Critical couplings of the well r²e^(−r) + e^(−4r), from Birman–Schwinger traces

In the continuum in three dimensions, H = −∇² − g v(r) (ħ = 1, mass ½), with v(r) = r²e^(−r) + e^(−4r). Bound states with ℓ = 0 appear at couplings g₁ < g₂ < …. Bound the first two from the sums Tₙ = Σⱼ gⱼ⁻ⁿ, then repeat for v multiplied by e^(−r) and for v multiplied by r.

Bounds are rounded outwards (lower ones down, upper ones up). Percentages come from the printed numbers.

At zero energy the reduced radial function obeys f″ = −g v f. Starting from f(∞) = 1, it is regular when the Jost function D(g) = f(0) vanishes. In f = Σ(−g)ⁿfₙ, with f₀ = 1, each fₙ₊₁ is v fₙ integrated twice from infinity. With D = Σ(−g)ⁿdₙ:

v f₀ = r²e^(−r) + e^(−4r)
f₁ = (6 + 4r + r²)e^(−r) + e^(−4r)/16
d₁ = 6 + 1/16 = 97/16 = 6.0625
v f₁ = (6r² + 4r³ + r⁴)e^(−2r) + (6 + 4r + 17r²/16)e^(−5r) + e^(−8r)/16
f₂ = (57/8 + 21r/2 + 27r²/4 + 2r³ + r⁴/4)e^(−2r) + (1571/5000 + 97r/500 + 17r²/400)e^(−5r) + e^(−8r)/1024
d₂ = 57/8 + 1571/5000 + 1/1024 = 4761713/640000 ≈ 7.440177
d₃ ≈ 3.866231, d₄ ≈ 1.110293, d₅ ≈ 0.2025337

Decimals are shown rounded, and later steps use unrounded values. D is the determinant Π(1 − g/gⱼ) of a positive kernel, so T₁ = d₁, T₂ = d₁T₁ − 2d₂, and so on by Newton's identities:

T₂ = 9409/256 − 4761713/320000 = 6999537/320000 ≈ 21.873553
T₃ = 678955089/5120000 − 461886161/10240000 + 28861261729/2488320000 ≈ 99.101039
T₄ ≈ 600.80005 − 162.74310 + 23.43903 − 4.44117 ≈ 457.05481
T₅ ≈ 2112.4153

Positivity means Tₙ^(−1/n) < g₁ < Tₙ₋₁/Tₙ. By Bonferroni's inequalities, the first zero of D cut off at order n is a lower bound for odd n and an upper one for even n. A validated node count gives 0.216296042 < g₁ < 0.216296043, and brackets give each printed bound's relative error, from the middle of that interval.

n | Tₙ^(−1/n) | Tₙ₋₁/Tₙ | zero at order n
1 | 0.164 (24%) | none | 0.164 (24%)
2 | 0.2138 (1.2%) | 0.278 (29%) | 0.230 (6.3%)
3 | 0.21609 (0.095%) | 0.2208 (2.1%) | 0.21560 (0.32%)
4 | 0.216275 (0.0097%) | 0.21683 (0.25%) | 0.216324 (0.013%)
5 | 0.2162938 (0.0010%) | 0.216366 (0.032%) | 0.21629527 (0.00036%)

Four traces also define a 2×2 Ritz problem, (T₁ − gT₂)(T₃ − gT₄) = (T₂ − gT₃)², or g² − 3.419583g + 0.6935944 = 0. Its roots G₁ ≈ 0.216543 and G₂ ≈ 3.2030 give g₁ ≤ 0.21655, 2.1 times closer than T₃/T₄, and g₂ ≤ 3.21. Taking G₂⁻⁴ ≈ 0.00950 out of T₄ raises that trace's bound from 0.2162758 to g₁ ≥ 0.2162769, which removes 5.4% of its error. Taking G₁⁻² ≈ 21.326 out of T₂ gives g₂ ≥ 1.35, which is 14% below the node count's g₂ ≈ 1.5638.

For v multiplied by e^(−r):
v f₀ = r²e^(−2r) + e^(−5r)
f₁ = (3/8 + r/2 + r²/4)e^(−2r) + e^(−5r)/25
d₁ = 3/8 + 1/25 = 83/200 = 0.415
v f₁ = (3r²/8 + r³/2 + r⁴/4)e^(−4r) + (3/8 + r/2 + 29r²/100)e^(−7r) + e^(−10r)/25
f₂ = (57/2048 + 21r/256 + 27r²/256 + r³/16 + r⁴/64)e^(−4r) + (5423/480200 + 233r/17150 + 29r²/4900)e^(−7r) + e^(−10r)/2500
d₂ = 57/2048 + 5423/480200 + 1/2500 ≈ 0.03952524
d₃ ≈ 0.001669919, d₄ ≈ 0.00003981571
T₂ = 6889/40000 − 121472137/1536640000 ≈ 0.09317452
T₃ ≈ 0.03866742 − 0.01640298 + 0.005009756 ≈ 0.02727420
T₄ ≈ 0.011318795 − 0.003682745 + 0.000693016 − 0.000159263 ≈ 0.008169803
Then g² − 48.98745g + 152.1358 = 0, so 3.32621 ≤ g₁ ≤ 3.3323 and, from T₂, 17.9 ≤ g₂ ≤ 45.7.

For v multiplied by r:
v f₀ = r³e^(−r) + r e^(−4r)
f₁ = (24 + 18r + 6r² + r³)e^(−r) + (1/32 + r/16)e^(−4r)
d₁ = 24 + 1/32 = 769/32 = 24.03125
v f₁ = (24r³ + 18r⁴ + 6r⁵ + r⁶)e^(−2r) + (24r + 18r² + 193r³/32 + 17r⁴/16)e^(−5r) + (r/32 + r²/16)e^(−8r)
f₂ = (1683/16 + 171r + 1053r²/8 + 123r³/2 + 141r⁴/8 + 3r⁵ + r⁶/4)e^(−2r) + (7641/12500 + 87117r/50000 + 10707r²/10000 + 1237r³/4000 + 17r⁴/400)e^(−5r) + (7/32768 + r/1024 + r²/1024)e^(−8r)
d₂ = 1683/16 + 7641/12500 + 7/32768 ≈ 105.7990
d₃ ≈ 191.1742, d₄ ≈ 187.5450
T₂ = 591361/1024 − 10833816947/51200000 ≈ 365.9030
T₃ ≈ 8793.106 − 2542.482 + 573.5226 ≈ 6824.147
T₄ ≈ 163992.8 − 38712.17 + 4594.155 − 750.1801 ≈ 129124.6
Then g² − 0.8937566g + 0.04440071 = 0, so 0.0527532 ≤ g₁ ≤ 0.052798 and, from T₂, 0.373 ≤ g₂ ≤ 0.841.

In these two cases node counts give g₁ ≈ 3.32670 and 0.0527562, and g₂ ≈ 21.377 and 0.42674, so g₂/g₁ goes from 7.23 to 6.43 and 8.09. Bargmann's 1/T₁ now falls short of g₁ by 28% and 21%, and T₂^(−1/2) by 1.5% and 0.91%.